O(3) quantum rotors on the triangular bilayer

Each site of the infinite triangular bilayer (one layer directly above the other) has a unit vector n with 3 components, whose squared angular momentum L² has levels l(l + 1). A site has 6 in-plane bonds and 1 interlayer bond.
H = ½ Σ L_i² − 3 Σ_in-plane n_i·n_j − 9 Σ_interlayer n_i·n_j.
Bound the ground-state energy per site, e.

Bounds are rounded outwards (lower ones down, upper ones up). Gaps come from the printed bounds.

Write the coupling as −(27/2)n·γn, where the matrix γ has 1/9 on in-plane bonds and 1/3 on interlayer bonds. Then −1 ≤ γ ≤ 1, and dropping L² gives e ≥ −27/2. Next give each bond the share |γ_ij| of its ends' kinetic energy. Its ground state is rotation invariant, and there it is |γ_ij| times the pendulum L² − 27 cos θ, with cos θ = n_i·n_j, which is tridiagonal on the zonal harmonics C_l, since cos θ C_l = ((l + 1)C_(l+1) + l C_(l−1))/(2l + 1). Its off-diagonal entries are negative, so putting any positive numbers in place of the C_l bounds it by the least ratio of a row's value to its C_l. Successive ratios C_l/C_(l−1) = 0.747, 0.562, 0.428, 0.332, 0.265, 0.262, 1, 1, … give at least −20.18. The shares add up to ½ per site, so e ≥ −10.090.

Completing a square gives L_i² ≥ div F_i − F_i² for any tangent field F_i. For a matrix B = b(γ), let F_i be the part of (Bn)_i tangent to the sphere, and s = n_i·(Bn)_i. Then L_i² ≥ 2(B_ii − s) + s² − (Bn)_i², and s² − 2s ≥ −1. What is left of H is a quadratic form in unit vectors, which its extreme eigenvalue bounds, so
e ≥ tr b − 1/2 − ½ max(b² + 27γ),
with the trace taken per site and the maximum over −1 ≤ γ ≤ 1. Closed walks, with steps u = 1/9 and v = 1/3, give tr γ² = 6u² + v² = 5/27, tr γ³ = 12u³ = 4/243, tr γ⁴ = 90u⁴ + 36u²v² + v⁴ = 55/729, tr γ⁵ = 360u⁵ + 120u³v² = 160/6561 and tr γ⁶ = 2040u⁶ + 1350u⁴v² + 90u²v⁴ + v⁶ ≈ 0.0418, while tr γ = 0.
b = 3.94 − 3.42γ has tr b = 3.94 and b² + 27γ = 15.5236 + 0.0504γ + 11.6964γ² ≤ 27.271, so e ≥ −10.196.
b = 5.15 − 3.1γ − 1.89γ² has tr b = 4.8 and b² + 27γ = 26.5225 − 4.93γ − 9.857γ² + 11.718γ³ + 3.5721γ⁴ ≤ 27.028, so e ≥ −9.214.
b = 5.19 − 2.64γ − 1.47γ² − 0.98γ³ has tr b ≈ 4.90165 and b² + 27γ = 26.9361 − 0.4032γ − 8.289γ² − 2.4108γ³ + 7.3353γ⁴ + 2.8812γ⁵ + 0.9604γ⁶ ≤ 27.01, so e ≥ −9.104.
The spherical model's b = √(27 − 27γ) has tr b ≥ 5.0352 by Gauss quadrature, so e ≥ −8.965, which is the spin-wave energy less 1/2.

From above, independent rotors with |ψ|² = exp(κ cos θ) have ⟨cos θ⟩ = m(κ) = coth κ − 1/κ and energy ¼κm − (27/2)m². At κ = 10, m = 0.9000 and e ≤ −8.685. If |ψ|² is the distribution of the directions of correlated Gaussian vectors, the bound is only −7.184.

The table collects the lower bounds, by the degree of b. Gaps to −8.685 are relative to the best trial state's zero-point energy, −8.685 + 27/2 = 4.815.
method | e ≥ | gap | seconds
single bonds | −10.090 | 29% | –
degree 1 | −10.196 | 31% | 0.003
degree 2 | −9.214 | 11% | 0.007
degree 3 | −9.104 | 8.7% | 0.006
degree 5 | −9.003 | 6.6% | 0.02
degree 8 | −8.975 | 6.0% | 0.07
square root | −8.965 | 5.8% | 0.1
So −8.965 ≤ e ≤ −8.685. Second-order perturbation theory gives −(3 × 9 + 1/2 × 81)/6 ≈ −11.250, below the proved floor. Spin waves give −27/2 + 5.035 ≈ −8.47, above a trial state.

With N components, the coupling scaled as N(N − 1), and the better lower bound's gap relative to the size of the upper bound:
N | factor | e ≥ (bonds) | e ≥ (square root) | e ≤ | state | gap
2 | 1/3 | −3.474 | −3.172 | −3.061 | product | 3.6%
5 | 10/3 | −32.86 | −28.62 | −27.79 | product | 3.0%
9 | 12 | −116.59 | −100.24 | −97.55 | product | 2.8%
16 | 40 | −385.62 | −329.29 | −320.80 | product | 2.6%
32 | 496/3 | −1587.30 | −1348.60 | −1325.11 | Gaussian | 1.8%